Density-matrix bounds for HNBNH as B–N1–H1 bends, (7e, 6o)

The model geometry is planar C2v, with these bond lengths in Å: each B–N 1.32; N1–H1, N2–H2 1.01. Angles: N2–B–N1 167°, H1–N1–B 130°. Dihedral: N2–B–N1–H1 180°. From there the angle B–N1–H1 is set to θ = 90°, 105°, 120°, 135°, 150°, 165° and 180°, the two arms turning rigidly in the molecular plane. At each point H is the Coulomb Hamiltonian of 7 electrons in the 6 natural orbitals of a ²A″ CASSCF/cc-pVDZ solution, with 7 inner orbitals (7 a′) kept full. This finite model is defined by its integrals in double precision, and its lower bounds say nothing about the continuum.

Orbitals at 135° (Cs labels; main atomic weights):
1 (a′): in-plane π(B–N); N2 2p 53%, B 2p 20%
2 (a′): nonbonding; N1 2p 63%, N2 2p 27%
3 (a″): π(B–N); B 2p 38%, N1 2p 33%
4 (a″): nonbonding π; N2 2p 52%, N1 2p 47%
5 (a″): π*(B–N); B 2p 61%, N1 2p 20%
6 (a′): in-plane π*(B–N); B 2p 53%, N1 2p 16%

E(θ) is H's lowest doublet eigenvalue, in millihartree (mEh) from −134.705 hartree. The correlation energy will mean its depth below Φ, the high-spin determinant of these orbitals with most weight in that state. How do the lower bounds hold up along this path, and what do they prove about its shape?

Energy bounds are rounded outwards (lower ones down, upper ones up). The gaps and percentages that follow come from the printed numbers.

⟨H⟩ is linear in the one- and two-electron density matrices (the moments), so its minimum under conditions that every state obeys is a lower bound, here certified in interval arithmetic. The minimizing moments are called the optimum. With annihilators a, occupations n = a†a and their total N, ⟨B†B⟩ ≥ 0 for any linear combination B of monomials aa (D), a†a† (Q) or a†a (G). For aaa (T1) or a†aa (T2), the three-electron terms cancel in ⟨B†B + BB†⟩ ≥ 0. With S_z = S = 1/2, the sum rules are ⟨X(N↑ − 4)⟩ = ⟨X(N↓ − 3)⟩ = ⟨XS₊⟩ = 0 for X = 1 or a†a.

Full CI gives the trial state Ψ (²A″), which is numerically exact, so the gaps below are the lower bounds' own slack.
θ | natural occupations | weight of Φ | correlation energy | E ≤
90° | 1.99 1.96 1.92 1.01 0.07 0.05 | 0.92 | 83.1 | −71.629
105° | 1.99 1.96 1.92 1.01 0.07 0.05 | 0.92 | 83.6 | −82.701
120° | 1.98 1.97 1.92 1.02 0.07 0.05 | 0.91 | 84.9 | −86.557
135° | 1.98 1.97 1.92 1.02 0.07 0.05 | 0.91 | 86.0 | −85.870
150° | 1.98 1.96 1.92 1.02 0.06 0.05 | 0.91 | 85.8 | −83.091
165° | 1.99 1.96 1.92 1.02 0.06 0.05 | 0.92 | 85.4 | −80.039
180° | 1.99 1.96 1.92 1.02 0.06 0.05 | 0.92 | 85.3 | −77.982

Lower bounds, with each gap as a share of the correlation energy:
θ | DQ | DQG | DQG+T1 | DQG+T1+T2
90° | −266.5 (235%) | −78.16 (7.9%) | −74.75 (3.8%) | −71.978 (0.42%)
105° | −291 (249%) | −89.82 (8.5%) | −86.22 (4.2%) | −83.063 (0.43%)
120° | −307 (260%) | −94.46 (9.3%) | −90.70 (4.9%) | −86.930 (0.44%)
135° | −316 (268%) | −94.12 (9.6%) | −90.35 (5.2%) | −86.265 (0.46%)
150° | −317 (273%) | −91.09 (9.3%) | −87.47 (5.1%) | −83.505 (0.48%)
165° | −315 (275%) | −87.79 (9.1%) | −84.31 (5.0%) | −80.465 (0.50%)
180° | −313 (276%) | −85.70 (9.0%) | −82.24 (5.0%) | −78.410 (0.50%)
mean seconds | 0.1 | 0.3 | 0.5 | 3.4

Next is the DQG optimum, uncertified. An eigenvalue is the least value of a condition's mean square over B with coefficients of norm 1 (– if above −10⁻⁵).
θ | DQG gap | largest difference from Ψ's occupations | T1 eigenvalue | T2 eigenvalue | gap closed by T1
90° | 6.531 | 0.012 | −0.0066 | −0.012 | 52%
105° | 7.119 | 0.014 | −0.0075 | −0.013 | 51%
120° | 7.903 | 0.016 | −0.0080 | −0.013 | 48%
135° | 8.25 | 0.019 | −0.0091 | −0.013 | 46%
150° | 7.999 | 0.021 | −0.0084 | −0.014 | 45%
165° | 7.751 | 0.022 | −0.0080 | −0.014 | 45%
180° | 7.718 | 0.022 | −0.0077 | −0.013 | 45%

At 90°, Ψ has the leading weights |222100⟩ 0.919, |221110⟩ 0.036, |211201⟩ 0.0098 (digits are occupations of that point's natural orbitals, in order). The DQG optimum violates T1, for example on orbitals 1 [on N1], 2 [mixed] and 6 [in-plane π*(B–N)]. For B = a₆↓a₂↓a₁↓ (braces are anticommutators), {B†, B} = n₁↓n₂↓n₆↓ + (1−n₁↓)(1−n₂↓)(1−n₆↓) = 1 − n₁↓ − n₂↓ − n₆↓ + n₁↓n₂↓ + n₁↓n₆↓ + n₂↓n₆↓ has the mean 0.001 in Ψ, but −0.004 in that optimum. Alone, this inequality, the better of two tried, gives E ≥ −77.93, closing 3.5% of the gap.

At 135°, where the DQG gap is largest in mEh, Ψ has the leading weights |222100⟩ 0.913, |221110⟩ 0.036, |211201⟩ 0.020. The DQG optimum violates T1, for example on orbitals 1 [in-plane π(B–N)], 2 [nonbonding] and 6 [in-plane π*(B–N)]. For B = a₆↓a₂↓a₁↓, {B†, B} = n₁↓n₂↓n₆↓ + (1−n₁↓)(1−n₂↓)(1−n₆↓) = 1 − n₁↓ − n₂↓ − n₆↓ + n₁↓n₂↓ + n₁↓n₆↓ + n₂↓n₆↓ has the mean 0.001 in Ψ, but −0.006 in that optimum. Alone, this inequality gives E ≥ −93.80, closing 3.9% of the gap.

That optimum also violates T2, for example on orbitals 2 [nonbonding], 3 [π(B–N)], 4 [nonbonding π] and 6 [in-plane π*(B–N)]. Take B₁ = a†₆↓a₃↓a₂↑ and B₂ = a†₆↓a₆↑a₄↓.
rounded mean of | Ψ | DQG
{B₁†, B₁} = n₂↑n₃↓(1−n₆↓) + (1−n₂↑)(1−n₃↓)n₆↓ = n₆↓ + n₂↑n₃↓ − n₂↑n₆↓ − n₃↓n₆↓ | 0.921 | 0.916
{B₂†, B₂} = n₄↓n₆↑(1−n₆↓) + (1−n₄↓)(1−n₆↑)n₆↓ | 0.018 | 0.004
{B₁†, B₂} = [(1−n₆↓) + n₆↓]a†₂↑a†₃↓a₆↑a₄↓ = a†₂↑a†₃↓a₆↑a₄↓ | 0.101 | 0.090
In the last column the cross term's size exceeds the Cauchy–Schwarz limit √(0.916×0.004) = 0.061. For B = B₁ − 7B₂, ⟨B†B + BB†⟩ = 0.916 + 49×0.004 − 14×0.090 = −0.148, against 0.389 in Ψ. Alone, this 2×2 block gives E ≥ −94.08, closing 0.5% of the gap.

At 180°, Ψ has the leading weights |222100⟩ 0.915, |221110⟩ 0.033, |211201⟩ 0.016. The DQG optimum violates T1, for example on orbitals 1 [in-plane π(B–N2)], 2 [mixed] and 6 [in-plane π*(B–N)]. For B = a₆↓a₂↓a₁↓, {B†, B} = n₁↓n₂↓n₆↓ + (1−n₁↓)(1−n₂↓)(1−n₆↓) = 1 − n₁↓ − n₂↓ − n₆↓ + n₁↓n₂↓ + n₁↓n₆↓ + n₂↓n₆↓ has the mean 0.001 in Ψ, but −0.007 in that optimum. Alone, this inequality, the better of two tried, gives E ≥ −85.43, closing 3.5% of the gap.

One point's lower bound and another's upper bound enclose E(180°) − E(120°), which the trial energies put at 8.575.
conditions | at least | at most | width over that
DQG | −85.70 − (−86.557) = 0.857 | −77.982 − (−94.46) = 16.478 | 182%
DQG+T1 | −82.24 − (−86.557) = 4.317 | −77.982 − (−90.70) = 12.718 | 98%
DQG+T1+T2 | −78.410 − (−86.557) = 8.147 | −77.982 − (−86.930) = 8.948 | 9.3%
DQG+T1+T2 proves that 120° is the lowest of these points in this orbital space, whereas DQG+T1 cannot rule out 135° or 150°.